An electron in a tetragonal nanocrystal with 28 facets

In nm, the crystal is cut out by x ≤ 3, x + z ≤ 4, x + y + z ≤ 5 and x + 2z ≤ 6, with their images under all sign changes and the exchange of x and y. Bound the lowest eigenvalue λ of the continuum −∇² with hard walls, and the confinement energy 38.1λ/m meV for an effective mass of m = 0.13 electron masses.

Bounds are rounded outwards (lower ones down, upper ones up). Gaps, percentages and energies in meV come from the printed bounds.

facet | copies | corners | area | distance from (0, 0, 0) | copies×area/distance
x = 3 | 4 | (3, −1, −1), (3, 1, −1), (3, 2, 0), (3, 1, 1), (3, −1, 1), (3, −2, 0) | 6 | 3 | 8
x + z = 4 | 8 | (3, −1, 1), (3, 1, 1), (2, 1, 2), (2, −1, 2) | 2√2 | 2√2 | 8
x + y + z = 5 | 8 | (3, 1, 1), (3, 2, 0), (2, 3, 0), (1, 3, 1), (1, 2, 2), (4/3, 4/3, 7/3), (2, 1, 2) | 19√3/6 | 5√3/3 | 76/5
x + 2z = 6 | 8 | (4/3, −4/3, 7/3), (2, −1, 2), (2, 1, 2), (4/3, 4/3, 7/3), (0, 0, 3) | 5√5/3 | 6√5/5 | 100/9

The volume is 24 + 64/3 + 380/9 + 80/3 = 1028/9, and a ball of that volume has a lower level (Faber–Krahn), so λ ≥ 1.089. A trial state that is constant on scaled copies of the surface gives λ ≤ π²Σ(area/distance)/(3×volume) ≈ π²×42.311/(3×114.22), at most 1.219.

The section at height z or −z has the area S = 34 − 4z − 2z² for 0 ≤ z ≤ 1, 46 − 20z + 2z² for 1 ≤ z ≤ 2, 46 − 12z − 2z² for 2 ≤ z ≤ 7/3 and 144 − 96z + 16z² for 7/3 ≤ z ≤ 3. By Faber–Krahn in the plane it costs at least V = (2.4048255…)²π/S, so the lowest level of −f″ + Vf is a lower bound. With each slab's least V, integrate −f″ + Vf = 0.969f downwards from f(3) = 0:

down to z | largest S | V ≥ | −f′/f
2.8 | 0.6400 | 28.3 | 6.70
2.6 | 2.560 | 7.09 | 3.50
2.4 | 5.760 | 3.15 | 2.33
2.2 | 9.920 | 1.83 | 1.71
2 | 14.00 | 1.29 | 1.33
1.8 | 16.48 | 1.10 | 1.07
1.6 | 19.12 | 0.950 | 0.877
1.4 | 21.92 | 0.828 | 0.722
1.2 | 24.88 | 0.730 | 0.589
1 | 28.00 | 0.648 | 0.469
0.8 | 29.52 | 0.615 | 0.364
0.6 | 30.88 | 0.588 | 0.267
0.4 | 32.08 | 0.566 | 0.177
0.2 | 33.12 | 0.548 | 0.089
0 | 34.00 | 0.534 | 0.0015

With no node and f still growing at the middle, λ ≥ 0.969. Among states even under x → −x, y → −y and z → −z, Liu's Crouzeix–Raviart bound (10990 faces) puts the first two levels above 1.07 and 3.08. Given the second, Lehmann–Goerisch turns each Ritz upper bound into a lower one, here with polynomials on 124 tetrahedra:

degree | functions | lower | upper | gap/upper | time
2 | 166 | 1.117 | 1.134 | 1.5% | 40 ms
3 | 556 | 1.1227 | 1.1240 | 0.12% | 0.1 s
4 | 1316 | 1.12316 | 1.12346 | 0.027% | 0.2 s
6 | 4442 | 1.123276 | 1.123325 | 0.0044% | 1.5 s

With 1.123276 ≤ λ ≤ 1.123325, the energy is 329.206 to 329.221 meV, of which Faber–Krahn proves 97% and the slices 86%. The lowest level that is odd under x → −x lies in [2.18743, 2.18820], by the same method, so it is 311.86 to 312.11 meV higher. The lowest level that is odd under z → −z lies in [2.5073, 2.5085], by the same method, so it is 405.61 to 405.98 meV higher.